The order of levels in a Coulomb-plus-cubic potential in two dimensions

(a) A particle in two dimensions has H = −∇² + V with V = r³/2 − 1/r (ħ²/2m = 1). Let E(n, ℓ) be the level with n radial nodes and angular momentum ℓ ≥ 0. Place E(1, 1) among the nodeless levels E(0, ℓ).
(b) As in (a), with V = 2r³ − 1/r.

Bounds are rounded outwards (lower ones down, upper ones up). Percentages come from the rounded numbers as printed.

(a) Sector ℓ = 1. Writing ψ = re^(iθ)f(r) makes f a radial function in 4 dimensions, with ∇²f = f″ + 3f′/r and weight r³. Let ξ = P exp(−∫W dr) have one node. States that vanish at ξ's node form a subspace of codimension one, on which Barta's argument works on each side, so E(1, 1) ≥ inf U with U = Hξ/ξ = V + div W − W² + (2WP′ − ∇²P)/P and div W = W′ + 3W/r. W is chosen to cancel the pole, and primes mean d/dr. Take P = r − 19/15 and W = 3r/2 − 9/10 + 7/(30r). Then
  2WP′ − ∇²P = 3r − 9/5 − 38/(15r) = (3 + 2/r)(r − 19/15)
  V + div W − W² = r³/2 − 9r²/4 + 27r/10 + 449/100 − 82/(25r) + 371/(900r²)
  U = r³/2 − 9r²/4 + 27r/10 + 749/100 − 32/(25r) + 371/(900r²)
  r²(U − 183/25) = r⁵/2 − 9r⁴/4 + 27r³/10 + 17r²/100 − 32r/25 + 371/900 = (r − 1/2)²[(1/2)r(r − 2)² + (1/4)(r − 47/20)² + 33/1600] + (1/32)(r − 34/25)² + 2959/720000 ≥ 0
so E(1, 1) ≥ 183/25 = 7.32.

Take φ = r² e^(−3r) and the orthogonal χ = (r − 4/3)φ. Matrix elements are taken as (g, Hh) = ∫(g′h′ + Vgh). Averaging over the normalized φ², ⟨rⁿ⁺¹⟩/⟨rⁿ⟩ = (n + 8)/6, so ⟨1/r²⟩ = 6/7, ⟨1/r⟩ = 6/7, ⟨r⟩ = 4/3, ⟨r²⟩ = 2, ⟨r³⟩ = 10/3, ⟨r⁴⟩ = 55/9 and ⟨r⁵⟩ = 110/9. Then
  (φ, Hφ) = ⟨r³/2 + 9 − 13/r + 4/r²⟩ = 5/3 + 9 − 78/7 + 24/7 = 62/21
  (φ, Hχ) = ⟨r⁴/2 − 2r³/3 + 9r − 28 + 70/(3r) − 16/(3r²)⟩ = 55/18 − 20/9 + 12 − 28 + 20 − 32/7 = 11/42
  (χ, Hχ) = ⟨r⁵/2 − 4r⁴/3 + 8r³/9 + 9r² − 43r + 203/3 − 352/(9r) + 64/(9r²)⟩ = 55/9 − 220/27 + 80/27 + 18 − 172/3 + 203/3 − 704/21 + 128/21 = 346/189
  ‖χ‖² = ⟨r² − 8r/3 + 16/9⟩ = 2 − 32/9 + 16/9 = 2/9
The Ritz values solve (E − 62/21)(E − 173/21) = 121/392, so E(0, 1) ≤ 235/42 − √((37/14)² + 121/392) < 2.90 and E(1, 1) ≤ 235/42 + √((37/14)² + 121/392) < 8.30.

Sector ℓ = 2, where ψ = r²f(r) times a harmonic and the weight is r⁵. The state f = e^(−a²r²/2) has ⟨rⁿ⁺²⟩/⟨rⁿ⟩ = (n + 6)/(2a²) and ⟨r⟩ = 15√π/(16a), and kinetic energy 3a². So ⟨H⟩ = 3a² + 105√π/(64a³) − 3√π·a/8, which has a minimum near a = 1.10, and a = 9/8 gives E(0, 2) ≤ 243/64 + 280√π/243 − 27√π/64 < 5.10.

Sector ℓ = 4, where ψ = r⁴f(r) times a harmonic and the weight is r⁹. Here H ≥ inf U with U = V + div W − W² and div W = W′ + 9W/r. For W = 5/2,
  div W = 45/(2r) and W² = 25/4
  U = r³/2 − 25/4 + 43/(2r)
  r(U − 339/40) = r⁴/2 − 589r/40 + 43/2 = (1/2)(r² − 19/5)² + (19/5)(r − 31/16)² + 97/6400 ≥ 0
so E(0, 4) ≥ 339/40 > 8.47.

So E(0, 2) < E(1, 1) < E(0, 4), with 7.32 ≤ E(1, 1) ≤ 8.30, a width of 20% of its numerical height above E(0, 1). These bounds don't place E(0, 3). Numerically (uncertified), E(1, 1) ≈ 7.544, E(0, 1) ≈ 2.690, E(0, 2) ≈ 5.079, E(0, 3) ≈ 7.494 and E(0, 4) ≈ 9.983.

(b) Sector ℓ = 1. Writing ψ = re^(iθ)f(r) makes f a radial function in 4 dimensions, with ∇²f = f″ + 3f′/r and weight r³. Take P = r − 9/10 and W = 50r/27. Then
  2WP′ − ∇²P = 100r/27 − 3/r = (100/27 + 10/(3r))(r − 9/10)
  V + div W − W² = 2r³ − 2500r²/729 + 200/27 − 1/r
  U = 2r³ − 2500r²/729 + 100/9 + 7/(3r)
  r(U − 34/3) = 2r⁴ − 2500r³/729 − 2r/9 + 7/3 = (r − 4/3)²(2r² + 59r/32 + 21/16) + 1405r³/23328 + 7r²/144 ≥ 0
so E(1, 1) ≥ 34/3 > 11.33.

Take φ = r³ e^(−5r) and the orthogonal χ = (r − 1)φ. Averaging over the normalized φ², ⟨rⁿ⁺¹⟩/⟨rⁿ⟩ = (n + 10)/10, so ⟨1/r²⟩ = 25/18, ⟨1/r⟩ = 10/9, ⟨r⟩ = 1, ⟨r²⟩ = 11/10, ⟨r³⟩ = 33/25, ⟨r⁴⟩ = 429/250 and ⟨r⁵⟩ = 3003/1250. Then
  (φ, Hφ) = ⟨2r³ + 25 − 31/r + 9/r²⟩ = 66/25 + 25 − 310/9 + 25/2 = 2563/450
  (φ, Hχ) = ⟨2r⁴ − 2r³ + 25r − 61 + 43/r − 9/r²⟩ = 429/125 − 66/25 + 25 − 61 + 430/9 − 25/2 = 157/2250
  (χ, Hχ) = ⟨2r⁵ − 4r⁴ + 2r³ + 25r² − 91r + 113 − 55/r + 9/r²⟩ = 3003/625 − 858/125 + 66/25 + 55/2 − 91 + 113 − 550/9 + 25/2 = 8267/5625
  ‖χ‖² = ⟨r² − 2r + 1⟩ = 11/10 − 2 + 1 = 1/10
The Ritz values solve (E − 2563/450)(E − 16534/1125) = 24649/506250, so E(0, 1) ≤ 45883/4500 − √((6751/1500)² + 24649/506250) < 5.70 and E(1, 1) ≤ 45883/4500 + √((6751/1500)² + 24649/506250) < 14.71.

Sector ℓ = 2, where ψ = r²f(r) times a harmonic and the weight is r⁵. The state f = e^(−a²r²/2) has ⟨rⁿ⁺²⟩/⟨rⁿ⟩ = (n + 6)/(2a²) and ⟨r⟩ = 15√π/(16a), and kinetic energy 3a². So ⟨H⟩ = 3a² + 105√π/(16a³) − 3√π·a/8, which has a minimum near a = 1.44, and a = 3/2 gives E(0, 2) ≤ 27/4 + 35√π/18 − 9√π/16 = 27/4 + 199√π/144 < 9.20.

Sector ℓ = 4, where ψ = r⁴f(r) times a harmonic and the weight is r⁹. Here H ≥ inf U with U = V + div W − W² and div W = W′ + 9W/r. For W = 3,
  div W = 27/r and W² = 9
  U = 2r³ − 9 + 26/r
  r(U − 15) = 2r⁴ − 24r + 26 = 2(r² − 21/10)² + (42/5)(r − 10/7)² + 13/350 ≥ 0
so E(0, 4) ≥ 15.

So E(0, 2) < E(1, 1) < E(0, 4), with 11.33 ≤ E(1, 1) ≤ 14.71, a width of 40% of its numerical height above E(0, 1). These bounds don't place E(0, 3). Numerically (uncertified), E(1, 1) ≈ 13.515, E(0, 1) ≈ 5.090, E(0, 2) ≈ 9.148, E(0, 3) ≈ 13.306 and E(0, 4) ≈ 17.611.